A parabolic quantum dot with Rashba coupling in a magnetic field

An electron in the continuum plane has H = ½π² + 4.5r² + 1.5(σ_xπ_y − σ_yπ_x) − 0.1σ_z, with π = p + 1.25(−y, x) for a field B = 2.5, Pauli matrices σ and ħ = m = e = 1. Enclose E, the second level with J = L_z + σ_z/2 = 1/2.

Bounds, including intermediate ones, are rounded outwards (lower ones down, upper ones up). Relative gaps and percentages come from the printed numbers.

The Fock–Darwin frequencies are Ω = √(9 + 1.5625) = 3.25 and Ω ± B/2 = 4.5 and 2. With n₊ and n₋ circular quanta, L_z = n₊ − n₋ and the energy is 3.25 + 4.5n₊ + 2n₋ − 0.1σ_z. The coupling raises n₊ while turning ↑ to ↓, with the squared element (1.5·4.5)²(n₊ + 1)/3.25 = (729/52)(n₊ + 1), and raises n₋ while turning ↓ to ↑, with (36/13)(n₋ + 1). The sector is a chain with energies aᵢ and bonds bᵢ from i to i + 1:
i | n₊, n₋, spin | aᵢ | bᵢ²
0 | 0, 0, ↑ | 3.15 | 729/52
1 | 1, 0, ↓ | 7.85 | 36/13
2 | 1, 1, ↑ | 9.65 | 729/26
3 | 2, 1, ↓ | 14.35 | 72/13
4 | 2, 2, ↑ | 16.15 | 2187/52
5 | 3, 2, ↓ | 20.85 | 108/13
6 | 3, 3, ↑ | 22.65 | 729/13
7 | 4, 3, ↓ | 27.35 | 144/13
8 | 4, 4, ↑ | 29.15 | 3645/52
9 | 5, 4, ↓ | 33.85 | 180/13

Cutting the chain gives upper bounds. For lower bounds, Cauchy–Schwarz trades each bond b of the tail for shifts −w and −b²/w of its two sites. If the tail then stays above ε, there are at most as many levels below ε as negative pivots dᵢ = aᵢ − ε − bᵢ²/dᵢ₊₁.

Keep 4 sites, with w alternating between 0.77 and 3 from b₃ on. Site 4 becomes 16.15 − 3 − (72/13)/0.77 ≥ 5.95, and site 5 becomes 20.85 − 0.77 − (2187/52)/3 ≥ 6.06. Every two sites these rise by 2.9 and 1.8. At ε = 5.71:
  d₃ = 8.64 − 0.77 ≈ 7.87
  d₂ = 3.94 − (729/26)/7.87 ≈ 0.3773
  d₁ = 2.14 − (36/13)/0.3773 ≈ −5.20
  d₀ = −2.56 + (729/52)/5.20 ≈ 0.14
With one negative pivot, E ≥ 5.71. The plain cut at ε = 5.93 has
  d₃ = 8.42
  d₂ = 3.72 − (729/26)/8.42 ≈ 0.390
  d₁ = 1.92 − (36/13)/0.390 ≈ −5.18
  d₀ = −2.78 + (729/52)/5.18 ≈ −0.074
With two negative pivots, E ≤ 5.93.

Keep 8 sites, with w alternating between 0.54 and 2.6 from b₇ on. Site 8 becomes 29.15 − 2.6 − (144/13)/0.54 ≥ 6.037179, and site 9 becomes 33.85 − 0.54 − (3645/52)/2.6 ≥ 6.349940. Every two sites these rise by 1.4 and 1.1. At ε = 5.728251:
  d₇ = 21.621749 − 0.54 ≈ 21.081749
  d₆ = 16.921749 − (729/13)/21.081749 ≈ 14.2617741
  d₅ = 15.121749 − (108/13)/14.2617741 ≈ 14.53923435
  d₄ = 10.421749 − (2187/52)/14.53923435 ≈ 7.52904562
  d₃ = 8.621749 − (72/13)/7.52904562 ≈ 7.886136305
  d₂ = 3.921749 − (729/26)/7.886136305 ≈ 0.366337268
  d₁ = 2.121749 − (36/13)/0.366337268 ≈ −5.4374895
  d₀ = −2.578251 + (729/52)/5.4374895 ≈ 0.0000033
With one negative pivot, E ≥ 5.728251. The plain cut at ε = 5.728266 has
  d₇ = 21.621734
  d₆ = 16.921734 − (729/13)/21.62173 ≈ 14.32819
  d₅ = 15.121734 − (108/13)/14.32819 ≈ 14.5419195
  d₄ = 10.421734 − (2187/52)/14.5419195 ≈ 7.52956476
  d₃ = 8.621734 − (72/13)/7.52956476 ≈ 7.88617202
  d₂ = 3.921734 − (729/26)/7.88617202 ≈ 0.36633837
  d₁ = 2.121734 − (36/13)/0.36633837 ≈ −5.4374817
  d₀ = −2.578266 + (729/52)/5.4374817 ≈ −0.0000080
With two negative pivots, E ≤ 5.728266.

In exact arithmetic, with gaps relative to the oscillator energy 3.25:
sites | first w | lower | upper | relative gap | seconds
2 | 2.3 | 4.6 | 10.0 | 1.7 | 0.04
3 | 3.6 | 5.6 | 8.4 | 0.86 | 0.04
4 | 0.77 | 5.71 | 5.93 | 0.068 | 0.04
5 | 2.9 | 5.728 | 5.785 | 0.018 | 0.05
6 | 0.59 | 5.7282 | 5.7312 | 9.2e-4 | 0.05
8 | 0.54 | 5.728251 | 5.728266 | 4.6e-6 | 0.05
10 | 0.51 | 5.728251467 | 5.728251499 | 9.8e-9 | 0.05

The eigenstate's weights on sites 0 to 7 are about 0.0618, 0.0293, 0.6043, 0.2724, 0.0266, 0.0053, 2.2e-4 and 2.7e-5 (uncertified). They give ⟨σ_z⟩ ≈ 0.386. Second-order perturbation theory from site 1 gives 7.85 + (729/52)/4.7 − (36/13)/1.8 ≈ 9.294, which is above the best upper bound by 110% of 3.25.

The lowest level at six values of J:
J | without the coupling | lower | upper
3/2 | 7.65 | 4.08869 | 4.08870
1/2 | 3.15 | 0.97598 | 0.97599
−1/2 | 3.35 | 1.65181 | 1.65182
−3/2 | 5.35 | 3.00810 | 3.00811
−5/2 | 7.35 | 4.50711 | 4.50712
−7/2 | 9.35 | 6.08132 | 6.08133
Of these, J = 1/2 is the lowest. Any other J has n₊ ≥ 2 or n₋ ≥ 4, so its quanta carry at least 8. Completing squares with a share 0.6 of that energy absorbs the coupling, and leaves at least 3.25 + 0.4·8 + min(−0.1 − (81/26)/0.6, 0.1 − (18/13)/0.6) ≥ 1.157, so J = 1/2 is the ground state.